Closed-form bounds for a C₂₄H₁₆ hydrocarbon with five hexagons in the Hubbard model

The molecule is C₂₄H₁₆, with the SMILES C=Cc1cc2c(-c3ccccc3)ccc3ccc4cccc1c4c32. Its 24 carbons, numbered in that order, have one π orbital each, and the 28 bonds are 1–2–…–12, 13–14–…–24, 3–22, 5–24, 6–13, 7–12, 15–24 and 18–23. The Hamiltonian is H = −t Σ hᵢⱼ + U Σ nᵢ↑nᵢ↓, where hᵢⱼ = Σσ (c†ᵢσ cⱼσ + h.c.) hops along a bond. Here t = 1 and U = 8, so energies are in units of t.

We bracket E₀, the lowest energy of this finite lattice model with 24 π electrons, from the bond graph and its spectrum. Working figures are rounded, while bounds come from interval arithmetic.

Bounds are rounded outwards (lower ones down, upper ones up), and working figures to the nearest. Gaps and percentages come from the printed bounds.

The graph is bipartite, with the 12 atoms 1, 3, 5, 7, 9, 11, 13, 15, 17, 19, 21 and 23 on one sublattice and 12 on the other, so by Lieb's theorem the ground state has spin 0. Its adjacency matrix A has no zero eigenvalues, and the eigenvalues are ±x, where y = x² solves y¹² − 28y¹¹ + 337y¹⁰ − … + 144 = 0. So x = 2.58287, 2.22008, 1.97328, 1.89027, 1.49566, 1.31335, 1.25062, 1 (twice), 0.85132, 0.74292 and 0.36109. Dropping the repulsion gives E₀ ≥ −2Σx ≥ −33.363.

At half filling the repulsion equals 4Σ(nᵢ − 1)². Give each atom all of its repulsion and half of each hop. Its d neighbours act as one orbital with hopping √d/2, so that star's lowest energy is 2 − √(4 + d). With one of degree 1, 14 of degree 2 and nine of degree 3, E₀ ≥ −0.2361 − 14×0.4495 − 9×0.6458 = −12.3413.

Langer and Mattis's bound splits H − 48 by spin, into two copies of Tσ + 2Σsᵢ(nᵢσ − ½), where Tσ is one spin's hopping and sᵢ = 2nᵢ,−σ − 1 = ±1 is conserved. With s the diagonal matrix of those signs, each is at least −½tr√(A² + 4 − 2(As + sA)). Changing sign on one sublattice reverses only the last term, so by concavity it can be dropped:
E₀ ≥ 48 − tr√(A² + 4) ≈ 48 − 2(3.2667 + 2.9881 + 2.8096 + 2.7519 + 2.4974 + 2.3927 + 2.3588 + 2×2.2361 + 2.1736 + 2.1335 + 2.0323) = −11.7536, and the certified bound is E₀ ≥ −11.754.

Counting closed walks avoids the eigenvalues. From tr A² = 56, Jensen's inequality gives E₀ ≥ 48 − 24√(7/3 + 4) ≥ −12.399. The graph has 28 bonds, 41 two-bond paths, 62 three-bond paths, nine three-armed stars and five 6-cycles, so tr A⁴ = 2×28 + 4×41 = 220 and tr A⁶ = 2×28 + 12×41 + 6×62 + 12×9 + 12×5 = 1088. The Gauss rule with these moments of y = x² has nodes at the roots of 134y² − 862y + 783, 1.0946 and 5.3382, with weights 16.9943 and 7.0057. It can only overestimate √(y + 4), whose fourth derivative is negative, so E₀ ≥ −11.767, which recovers 98% of the 0.645 that Jensen lost.

For upper bounds, let the two spins fill the negative levels of −A with opposite staggered potentials ±Δ. At Δ = 3.7, with ω = √(x² + Δ²), each eigenvalue ±x contributes −x²/ω to the hopping energy and Δ/ω to the total staggered moment.

x | eigenvalues | ω | x²/ω | Δ/ω
2.58287 | 2 | 4.51234 | 1.47844 | 0.81997
2.22008 | 2 | 4.31495 | 1.14225 | 0.85748
1.97328 | 2 | 4.19331 | 0.92858 | 0.88236
1.89027 | 2 | 4.15489 | 0.85998 | 0.89052
1.49566 | 2 | 3.99086 | 0.56053 | 0.92712
1.31335 | 2 | 3.92618 | 0.43933 | 0.94239
1.25062 | 2 | 3.90564 | 0.40046 | 0.94735
1.00000 | 4 | 3.83275 | 0.26091 | 0.96536
0.85132 | 2 | 3.79668 | 0.19089 | 0.97454
0.74292 | 2 | 3.77385 | 0.14625 | 0.98043
0.36109 | 2 | 3.71758 | 0.03507 | 0.99527

The hopping energy is −13.40720, and the moment per atom is m = 0.929013. Each atom's double occupancy is (1 − mᵢ²)/4, and uneven moments only lower the total, so this spin-density wave's repulsion is at most 48(1 − m²) ≈ 6.57287, and E₀ ≤ −6.834. A self-consistent unrestricted determinant reaches −6.845, with |n↑ − n↓| = 0.97 (1), 0.94 (2, 4, 8, 9, 10, 11, 12, 13, 14, 16, 17, 19, 20, 21) and 0.91 (3, 5, 6, 7, 15, 18, 22, 23, 24) on the atoms in brackets.

A product of singlets puts the six-electron ground state on the hexagons {5, 6, 13, 14, 15, 24}, {7, 8, 9, 10, 11, 12} and {18, 19, 20, 21, 22, 23} (at most −2.0481 each) and the two-electron one on 1–2, 3–4 and 16–17 (4 − √20 = −0.4721 each). The other seven bonds average to zero, so E₀ ≤ −7.560.

With the product of singlets, −11.754 ≤ E₀ ≤ −7.560, a gap of 55% of that state's binding energy from separate atoms. Redoing the closed-form constructions at other U, with Δ retuned (to 0, the free determinant, for U ≤ 2), gives:

U | E₀ ≥ | ≤ spin-density wave | ≤ product of singlets | gap to the best of these
0.5 | −30.540 | −30.362 | −27.122 | 0.59%
1 | −28.051 | −27.362 | −24.487 | 2.5%
2 | −23.925 | −21.362 | −19.936 | 12%
4 | −18.115 | −12.840 | −13.491 | 34%
16 | −6.626 | −3.478 | −3.919 | 69%